Torsional levels of methyl nitrate

Let φ be the O–N–O–C dihedral angle of methyl nitrate (SMILES CO[N+](=O)[O-]). In cm⁻¹, on 2π-periodic functions,

H = −(d/dφ)F(d/dφ) + V, F = 1.54 + 0.17 cos 2φ,
V = 1347 − 1305 cos 2φ − 42 cos 4φ.

V was fitted to MP2/def2-TZVPP energies along a relaxed scan (rms error 2 cm⁻¹), and F to the inverse reduced moment of inertia; the rounded numbers define H. Let E₀ < E₁ < … be the levels whose states are even in φ and have period π. Bound the ground level E₀ and the spacings above it, and find what they prove about the shape of methyl nitrate. All claims are about this model, not about experiment.

Bounds, including derived ones, the tabulated min U and any figure marked "at least" or "at most", are rounded outwards (lower ones down, upper ones up). Percentages come from the printed numbers.

Between 0° and 90°, V peaks at 90° (2610.0). The well at 0° has V = 0.000 and V″ = 5892.00, so its harmonic quantum is √(2·1.71000·5892.00) = 141.953 and its harmonic ground level 70.977.

For any S(φ), Barta's inequality with exp S gives E₀ ≥ min U, where U = V − (FS′)′ − FS′². A cosine series S makes U a polynomial in cos 2φ, whose minimum is checked by Sturm's theorem.

S = 10.2 cos 2φ gives U ≈ 1026.557 − 1259.855 cos 2φ + 285.379 cos 4φ + 17.687 cos 6φ, with the minimum 69.234 at 7°.

S = 13.0567 cos 2φ − 0.70103 cos 4φ gives a U with the minima 70.1276 at 0° and 70.1281 at 11°.

S = 14.38965 cos 2φ − 1.236888 cos 4φ + 0.0904447 cos 6φ gives a U with the minima 70.151385 at 5° and 70.151399 at 15°.

cosines in S | best min U found | distance to the upper bound 70.152371, relative to the zero-point energy 70.2 | time
1 | 69.23 | 1.3% | 80 ms
2 | 70.127 | 0.036% | 100 ms
3 | 70.15138 | 0.0014% | 200 ms

Excited levels need another argument. Keep cos mφ for even m ≤ M. Within the omitted waves H ≥ 1.37m², and only the first 2 of them couple back, so a finite matrix bounds every level from below. That floor passes E₁ only from m ≈ √(346.1/1.37) = 15.9. The upper ends are Ritz values, and the results after this table use M = 42. Rows that would repeat the one above are left out.

M | E₀ | E₁ | time
6 | [−252, 124] | [136, 900] | 6 ms
12 | [−67, 73] | [84, 417] | 7 ms
18 | [69.97, 70.19] | [222, 350] | 7 ms
24 | [70.15225, 70.15244] | [346.058, 346.142] | 9 ms
30 | [70.152370, 70.152371] | [346.123434, 346.123473] | 10 ms
36 | [70.152370, 70.152371] | [346.123457, 346.123458] | 10 ms

In this table Barta's bound with 3 cosines is passed at M = 24. The lowest harmonic level, 70.977, is too high by at least 0.82.

With E₁ in [346.123457, 346.123458], the spacing E₁ − E₀ is 275.97 to 275.98. The same truncation works in the other sectors, where the bounds are subtracted before rounding. Among sin mφ with even m, the lowest level is 139.31 to 139.32 above E₀. Among cos mφ with odd m, the lowest level is at most 2×10⁻⁹ above E₀. Among sin mφ with odd m, the lowest level is 139.31 to 139.32 above E₀. E₀ is about 2539.8 below the lowest peak, at 90°.

Gaps and ratios use the printed bounds unless stated. Intermediate decimals and uncertified values are each rounded from full precision, but the harmonic levels use the printed ones.